Casimir bounds for a Heisenberg magnet on an infinite decorated chain of three sites per cell

Site i has spin sᵢ and spin vector Sᵢ (ħ = 1). H is the sum of h over all shifts of the site numbers by multiples of 3. Enclose the ground-state energy per cell, e₀, for
  (a) h = S₁·S₂ + S₁·S₃ + S₁·S₄ + 2S₂·S₄ + S₃·S₆, with all spins 1/2
  (b) h = 2S₁·S₂ + 4S₁·S₃ + S₁·S₄ + 4S₂·S₄ + 2S₃·S₆, with all spins 1/2
  (c) h = 3S₁·S₂ + S₁·S₃ + 3S₁·S₄ + 2S₂·S₄ + S₃·S₆, with all spins 1/2

Bounds are rounded outwards (lower ones down, upper ones up). Percentages come from the rounded numbers as printed.

(a) Giving each term its own lowest eigenvalue, e₀ ≥ −9/2. Larger blocks can do better, and the addition of angular momenta solves some of them. Translates of a term count as the same term.

If the spins of two groups of sites add up to p ≥ q, the scalar product of their spin vectors is at least −q(p + 1). Allowing stars (a site with some of its neighbours), write h as the sum of the left sides in
  S₄·S₂ ≥ −(1/2)·(3/2) = −3/4
  (1/2)S₄·(S₂ + S₅ + S₆) ≥ −(1/2)·(1/2)·(5/2) = −5/8
  (1/2)S₄·(S₁ + S₂ + S₅ + S₆ + S₇) ≥ −(1/2)·(1/2)·(7/2) = −7/8
  (1/2)S₆·(S₃ + S₉) ≥ −(1/2)·(1/2)·2 = −1/2
The shared terms add up: 1 + 1/2 + 1/2 = 2 for S₂·S₄; 1/2 + 1/2 = 1 for S₁·S₂, S₁·S₃; (1/2)·2 = 1 for S₁·S₄, S₃·S₆. So e₀ ≥ −11/4 = −2.75.

Over all pairs of a group with total spin S, Σ Sᵢ·Sⱼ = [S(S+1) − Σ sᵢ(sᵢ+1)]/2. Allowing fully connected groups, write h as the sum of the left sides in
  (1/2)S₄·S₂ ≥ −(1/2)·(1/2)·(3/2) = −3/8
  (1/2)S₄·(S₂ + S₆) ≥ −1/2
  (1/2)S₆·(S₃ + S₄ + S₉) ≥ −5/8
  S₁·S₂ + S₁·S₄ + S₂·S₄ ≥ (3/4 − 3·(3/4))/2 = −3/4
Here 1/2 + 1/2 + 1 = 2 for S₂·S₄; 1/2 + 1/2 = 1 for S₁·S₃; (1/2)·2 = 1 for S₃·S₆. So e₀ ≥ −9/4 = −2.25. Allowing bipartite blocks (two groups with every bond between them) gains nothing.

For an upper bound, take the state, repeated every six sites, with
  the singlets S₂·S₄ = S₅·S₇ = S₆·S₉ = −3/4
A bond between separate factors of the state gives ⟨Sᵢᶻ⟩⟨Sⱼᶻ⟩. Two cells give e₀ ≤ [2·(−3/4) + 2·(−3/4) − 3/4]/2 = −15/8 = −1.875.

Hence −2.25 ≤ e₀ ≤ −1.875, a gap of 20% of the trial energy's depth below the spectrum's mean (at 0). A ring of 12 sites gives −2.066 (uncertified).

(b) Term by term, e₀ ≥ −39/4.

Allowing stars, write h as the sum of the left sides in
  S₄·S₂ ≥ −3/4
  S₄·(S₂ + S₆) ≥ −(1/2)·2 = −1
  (3/2)S₄·(S₂ + S₅ + S₆) ≥ −(3/2)·(1/2)·(5/2) = −15/8
  (1/2)S₄·(S₁ + S₂ + S₅ + S₆ + S₇) ≥ −7/8
  S₆·(S₃ + S₄ + S₉) ≥ −(1/2)·(5/2) = −5/4
Here 1 + 1 + 3/2 + 1/2 = 4 for S₂·S₄; 1 + 3/2 + 1/2 + 1 = 4 for S₁·S₃; 3/2 + 1/2 = 2 for S₁·S₂; (1/2)·2 = 1 for S₁·S₄; 1·2 = 2 for S₃·S₆. So e₀ ≥ −23/4 = −5.75.

Allowing fully connected groups, write h as the sum of the left sides in
  2S₄·(S₂ + S₆) ≥ −2·(1/2)·2 = −2
  S₄·(S₂ + S₅ + S₆) ≥ −5/4
  S₆·(S₃ + S₄ + S₉) ≥ −5/4
  S₁·S₂ + S₁·S₄ + S₂·S₄ ≥ −3/4
Here 2 + 1 + 1 = 4 for S₂·S₄, S₁·S₃; 1 + 1 = 2 for S₁·S₂; 1·2 = 2 for S₃·S₆. So e₀ ≥ −21/4 = −5.25. Allowing bipartite blocks gains nothing.

For an upper bound, take the state, repeated every six sites, with
  S₂ + S₆ (spin 1) and S₄ coupled to spin 1/2 down, with scalar product −1 and ⟨S₂ᶻ⟩ = ⟨S₆ᶻ⟩ = −1/3, ⟨S₄ᶻ⟩ = 1/6
  S₅ + S₉ (spin 1) and S₇ coupled to spin 1/2 up, with scalar product −1 and ⟨S₅ᶻ⟩ = ⟨S₉ᶻ⟩ = 1/3, ⟨S₇ᶻ⟩ = −1/6
In a group of sites at its largest spin p, Sᵢ acts as sᵢ/p times the group's spin, and an inner bond gives sᵢsⱼ. The moments follow from a rule: if spins p and q are coupled to total spin S with Sᶻ = S, the first has the mean z component [S(S+1) + p(p+1) − q(q+1)]/(2S + 2). Two cells give e₀ ≤ [2·(−1/6)·(−1/3) + 4·(−1/2) + (−1/6)·(1/6) + 4·(−1/2) + 2·(1/3)·(−1/3) + 2·(1/6)·(1/3) + 4·(−1/2) + (1/6)·(−1/6) + 4·(−1/2) + 2·(−1/3)·(1/3)]/2 = −149/36 ≤ −4.1388.

Hence −5.25 ≤ e₀ ≤ −4.1388, a gap of 27% of the trial energy's depth below the spectrum's mean (at 0). A ring of 12 sites gives −4.528.

(c) Term by term, e₀ ≥ −15/2.

Allowing stars, write h as the sum of the left sides in
  S₁·S₂ ≥ −3/4
  (1/2)S₄·(S₂ + S₅) ≥ −1/2
  (1/2)S₄·(S₁ + S₂ + S₅ + S₇) ≥ −(1/2)·(1/2)·3 = −3/4
  S₄·(S₁ + S₂ + S₅ + S₆ + S₇) ≥ −(1/2)·(7/2) = −7/4
  (1/2)S₆·(S₃ + S₉) ≥ −1/2
Here 1 + 1/2 + 1/2 + 1 = 3 for S₁·S₂; 1/2 + 1/2 + 1 = 2 for S₂·S₄; (1/2)·2 + 1·2 = 3 for S₁·S₄; (1/2)·2 = 1 for S₃·S₆. So e₀ ≥ −17/4 = −4.25.

Allowing fully connected groups, write h as the sum of the left sides in
  (1/2)S₁·S₂ ≥ −(1/2)·(1/2)·(3/2) = −3/8
  (1/2)S₄·(S₁ + S₅ + S₆ + S₇) ≥ −3/4
  (1/2)S₆·(S₃ + S₄ + S₉) ≥ −(1/2)·(1/2)·(5/2) = −5/8
  2[S₁·S₂ + S₁·S₄ + S₂·S₄] ≥ 2(3/4 − 3·(3/4))/2 = −3/2
Here 1/2 + 1/2 + 2 = 3 for S₁·S₂; (1/2)·2 + 2 = 3 for S₁·S₄; 1/2 + 1/2 = 1 for S₁·S₃; (1/2)·2 = 1 for S₃·S₆. So e₀ ≥ −13/4 = −3.25. Allowing bipartite blocks gains nothing.

For an upper bound, take the state, repeated every six sites, with
  the singlets S₁·S₂ = S₃·S₆ = S₄·S₅ = −3/4
Two cells give e₀ ≤ [3·(−3/4) − 3/4 + 3·(−3/4)]/2 = −21/8 = −2.625.

Hence −3.25 ≤ e₀ ≤ −2.625, a gap of 24% of the trial energy's depth below the spectrum's mean (at 0). A ring of 12 sites gives −2.871.